Zero-point energy of singlet ClSiBr with the exact kinetic energy

In singlet ClSiBr, let ρ₁ and ρ₂ be the vectors from the central Si to Cl and Br, in units of 2.093 and 2.274 Å, and θ the angle between them. Put uᵢ = 1/|ρᵢ|, zᵢ = 1 − uᵢ and d = cos θ + 0.215. With the commonest isotopes and the centre of mass removed, in cm⁻¹,

H = −0.11∇₁² − 0.04131∇₂² − (0.3709∇₁ + 0.3414∇₂)² + V₁ + V₂ + (0.11u₁² + 0.04131u₂²)(164000d² + 88000d³) + W,
V₁ = 250000z₁² − 311000z₁³ + 10000000z₁⁶,
V₂ = 233000z₂² − 296000z₂³ + 10000000z₂⁶,
W = 58000z₁z₂ − 8100z₁u₁d − 7600z₂u₂d.

The potential was fitted to B3LYP/def2-TZVPP gradients near equilibrium, except for the sixth powers, which were added to keep each Vᵢ above most of its quadratic term. The rounded numbers define H. Bound the lowest of its levels E₀ ≤ E₁ ≤ … with zero angular momentum. All claims are about this model, not about experiment.

Bounds, including any figure marked "at least", are rounded outwards (lower ones down, upper ones up), and the coefficients of inequalities in the safe direction. Gaps and percentages come from the printed bounds.

Three steps lead to a solvable operator below H. The term with the sum of gradients is the central Si atom's kinetic energy, which is nonnegative and is dropped. By Sturm's theorem V₁ ≥ 203000z₁² and V₂ ≥ 189000z₂². And completing squares, 58000z₁z₂ ≥ −23100z₁² − 36500z₂², −8100z₁u₁d ≥ −5530z₁² − 27000·0.11u₁²d² and −7600z₂u₂d ≥ −13000z₂² − 27000·0.04131u₂²d².

At zero angular momentum ψ depends only on the lengths ρᵢ and on c = cos θ, and on ρ₁ρ₂ψ each −∇ᵢ² acts as −∂²/∂ρᵢ² + uᵢ²L², with L² = −∂_c(1 − c²)∂_c. What is left therefore separates, since both bonds see the same angular operator L² + 137000d² + 88000d³. Its lowest levels λ are at least 360.38, 1080.29 and 1797.12, as found in Legendre polynomials with the potential among high degrees replaced by its minimum.

Each bond is then a Kratzer problem k(−∂²/∂ρ² + λu²) + Dz², with levels D(1 − g/n²) for g = D/k and n = v + ½ + √(g + λ + ¼), v = 0, 1, …. For Si–Cl, k = 0.11 and D = 203000 − 23100 − 5530 = 174370, so g ≈ 1585180 and the lowest has n − √g ≈ 0.643208 and an energy of at least 178.02. For Si–Br, k = 0.04131 and D = 189000 − 36500 − 13000 = 139500, so g ≈ 3376910 and the lowest has n − √g ≈ 0.598121 and an energy of at least 90.76. Adding the two bonds' energies at the same λ, for quanta (v₁, v₂, angular), gives E₀ ≥ 268.78 from (0, 0, 0), E₁ ≥ 377.5 from (0, 0, 1), E₂ ≥ 420.33 from (0, 1, 0) and E₃ ≥ 485.69 from (0, 0, 2) (400 ms).

That bound on E₀ is 252 under the best upper bound below, or 48% of E₀. In the best trial state below (uncertified), the central atom's kinetic energy accounts for 150 of it, the lowered stretching curves for 41 and the cross terms for 36; the other 25 is gained by relaxing the state.

Temple's inequality needs a bound on E₁ above E₀ ≈ 520.6, and 377.5 is below it. Call the separable operator H₀. The levels of H₀ + t(H − H₀) rise with t, so a lower bound at one t holds at all larger t, and for H. If at some t a level's Ritz value is under the known bound on the next, Lehmann's method bounds that level and all lower ones from below. Starting from the separable state (0, 1, 2), with 520 functions (28 s):

t | known | Ritz value of the level beneath, at this t | new bounds
0.06 | E₈ ≥ 637.14 | 630.1 | E₇ ≥ 630, E₆ ≥ 621.5
0.12 | E₆ ≥ 621.5 | 608.3 | E₅ ≥ 608.3, E₄ ≥ 606.7
0.26 | E₄ ≥ 606.7 | 598.4 | E₃ ≥ 598.4
0.32 | E₃ ≥ 598.4 | 591.8 | E₂ ≥ 591.8
0.66 | E₂ ≥ 591.8 | 586.4 | E₁ ≥ 586.4

Now take ρ₁^1006.2 exp(−1005ρ₁) ρ₂^1216.1 exp(−1215ρ₂) (1 − cos θ)^138(1 + cos θ)^89 times a polynomial in ρ₁, ρ₂ and cos θ. All integrals are rational multiples of its norm (4.1 s). The Ritz energy ε is an upper bound, and with E₁ ≥ 586.4 and the variance σ², Temple's lower bound is ε − σ²/(586.4 − ε), provided that the denominator is positive.

degree | functions | ε | σ² | Temple's bound | gap/E₀
0 | 1 | 543.8 | 13070 | 236.9 | 59%
2 | 10 | 523.0 | 2108 | 489.7 | 6.4%
4 | 35 | 520.9 | 307.8 | 516.1 | 0.92%
6 | 84 | 520.67 | 38.30 | 520.08 | 0.11%
8 | 165 | 520.648 | 4.282 | 520.582 | 0.013%
10 | 286 | 520.6457 | 0.4518 | 520.6387 | 0.0013%

So 520.6387 ≤ E₀ ≤ 520.6457 for singlet ClSiBr. The harmonic frequencies of this H are 497.31, 390.81 and 155.85, and half their sum, 521.985, is too high by at least 1.3. The best state has ⟨z₁⟩ = 0.00197, ⟨z₂⟩ = 0.00144 and ⟨d⟩ = −0.00084, uncertified.

Gaps and ratios use the printed bounds unless stated. Intermediate decimals and uncertified values are each rounded from full precision, but the half sum and the gain from relaxing use the printed ones. The final lower bound is the row of degree 10.